Stretching zero-point energy of propargyl alcohol

Consider the 7 bonds of propargyl alcohol (SMILES C#CCO), with the dihedral C–C–O–H near 55°, leaving out all other motion: 1 is C–C (1.470 Å, a = 1.85 Å⁻¹); 2 is C–C (1.212 Å, a = 1.88 Å⁻¹); 3 is C–O (1.411 Å, a = 2 Å⁻¹); 4 is C–H (1.103 Å, a = 1.95 Å⁻¹); 5 is C–H (1.110 Å, a = 2 Å⁻¹); 6 is C–H (1.074 Å, a = 1.87 Å⁻¹); 7 is O–H (0.967 Å, a = 2.35 Å⁻¹). With Δrᵢ a bond's extension and aᵢ its Morse parameter, let xᵢ = aᵢΔrᵢ ∈ ℝ, pᵢ = −i∂/∂xᵢ and yᵢ = 1 − exp(−xᵢ). Wilson's kinetic matrix and B3LYP/def2-SVP force constants, rounded and without couplings under 0.4%, give symmetric matrices g and f. In cm⁻¹, H = p·gp + y·fy, with

p·gp = 9.62p₁² + 9.93p₂² + 9.83p₃² + 68.9p₄² + 72.5p₅² + 63.4p₆² + 98.2p₇² − 9.8p₁p₂ − 4.2(p₁p₃ + p₃p₅) − 3.4p₁p₄ − 3.3p₁p₅ − 9.9p₂p₆ − 3.1(p₃p₄ + p₄p₅) − 3p₃p₇,
y·fy = 37700y₁² + 122000y₂² + 35500y₃² + 34500y₄² + 30900y₅² + 46200y₆² + 37200y₇² + 1000y₁y₂ + 7600y₁y₃ + 2000y₁y₄ + 2100y₁y₅ − 1300y₂y₆ + 2400y₃y₄ + 3500y₃y₅ − 380y₃y₇ + 780y₄y₅.

Bound its lowest eigenvalue E. All claims are about this model, not about experiment.

Bounds, including any figure marked "at least", are rounded outwards (lower ones down, upper ones up); within lower bounds, ε and d·η/2 are rounded up, and the bonds' energies down. The percentages below come from the printed numbers.

Uncoupled, each bond would be a Morse oscillator with energy √(gᵢᵢfᵢᵢ) − gᵢᵢ/4, in all 599.819 + 1098.181 + 588.275 + 1524.543 + 1478.621 + 1695.606 + 1886.743 = 8871.788. Since |2gᵢⱼpᵢpⱼ| ≤ ε(gᵢᵢpᵢ² + gⱼⱼpⱼ²) for ε = |gᵢⱼ|/√(gᵢᵢgⱼⱼ), and likewise for f, paying for the cross terms leaves the shares (0.152, 0.3, 0.596, 0.851, 0.836, 0.802, 0.951) of the gᵢᵢ and (0.829, 0.983, 0.802, 0.925, 0.904, 0.991, 0.994) of the fᵢᵢ. So E ≥ 213.4 + 596.96 + 406.94 + 1353.24 + 1286.02 + 1513.06 + 1834.93 = 7204.55, and with one quantum in bond 1 the next level is at least 7629.18.

Completing a square with any vector field F(x) gives p·gp ≥ div F − F·g⁻¹F. Take F = N(y − η) for a matrix N with diagonal d, so that div F = Σdᵢ(1 − yᵢ), and put η = f⁻¹d/2. What remains is a quadratic form, and

E ≥ tr N − d·η/2 whenever f − Nᵀg⁻¹N ⪰ 0.

For N = diag(282.6, 632.7, 448.7, 1464.7, 1419.9, 1529.4, 1876.4) that matrix has the pivots 25500, 56700, 12700, 2620, 2040, 1330, 0.679, and E ≥ 7654.4 − 69.61. The choice N = √(gf) makes the matrix vanish. Its trace is half the sum of the harmonic frequencies 928.2, 1190.4, 2228.5, 2985.0, 3084.2, 3474.6, 3823.4, which before their rounding is at least 8857.12. It has d = (553.21, 1072.98, 577.86, 1540.44, 1494.91, 1706.53, 1911.19) and η = (0.00547, 0.00447, 0.00580, 0.0217, 0.0234, 0.0185, 0.0257), whose unrounded values give d·η/2 ≤ 80.19.

From above, take the product of exp(−bᵢ(1 − mᵢ)xᵢ + bᵢyᵢ), with b = (62.6, 110.8, 60.09, 22.38, 20.64, 26.99, 19.46) and means ⟨y⟩ = m = (0.0061, 0.00458, 0.00592, 0.0217, 0.0234, 0.0186, 0.0257). Its energy is 4396.02 (kinetic) + 4397.22 (variances) + 80.81 (m·fm). Ritz's method multiplies it by polynomials in y. Each distance below is to the best opposite bound, 8776.93 or 8777.22, relative to the anharmonic correction 80.19.

method | bound | distance | time
N diagonal | ≥ 7584.79 | 1490% | 30 ms
N on bonds that meet (25 entries) | ≥ 8752.3 | 31% | 50 ms
N full (49 entries) | ≥ 8776.93 | 0.36% | 30 ms
degree 0 (1 function) | ≤ 8874.1 | 121% | 40 ms
degree 2 (36 functions) | ≤ 8784.0 | 8.8% | 50 ms
degree 4 (330 functions) | ≤ 8777.74 | 1.0% | 60 ms
degree 6 (1716 functions) | ≤ 8777.26 | 0.41% | 100 ms
degree 8 (6435 functions) | ≤ 8777.22 | 0.36% | 500 ms

Temple's inequality cannot start, since 7629.18 is 1150 below the trial energy. So 8776.93 ≤ E ≤ 8777.22 for propargyl alcohol, and the uncoupled value is too high by at least 94.

Forcing some entries of N to zero, and maximizing its trace again, shows what the 5 kinds of pair with the largest |NᵢⱼNⱼᵢ| are worth; the loss is the fall in the lower bound. Couplings are relative to the geometric mean of the diagonal, and the correlation of the y's is the Ritz state's.

pairs | bonds | in g | in f | correlation | loss
(1,2) | C–C, C–C | −0.501 | 0.007 | −0.266 | 420
(2,6) | C–C, C–H | −0.197 | −0.009 | −0.095 | 260
(1,3) | C–C, C–O | −0.216 | 0.104 | −0.170 | 65
(3,7) | C–O, O–H | −0.048 | −0.005 | −0.018 | 42
(3,5) | C–O, C–H | −0.079 | 0.053 | −0.058 | 22

For other masses, recalculate the full N, and the Ritz value at degree 8 with b and m adapted to the new g. A deuteron on bond 4 makes g₄₄ = 37.12 and 8372.21 ≤ E ≤ 8372.51. A deuteron on bond 5 makes g₅₅ = 39.07 and 8384.12 ≤ E ≤ 8384.42. A deuteron on bond 6 makes g₆₆ = 34.18 and 8319.57 ≤ E ≤ 8319.89. A deuteron on bond 7 makes g₇₇ = 52.05 and 8268.32 ≤ E ≤ 8268.61. In this model deuterium therefore prefers bond 7 (O–H), by at least 50 cm⁻¹.

Gaps and ratios use the printed bounds unless stated. Intermediate decimals and uncertified values are each rounded from full precision. The final lower bound is that of the full N, kept to eight decimals.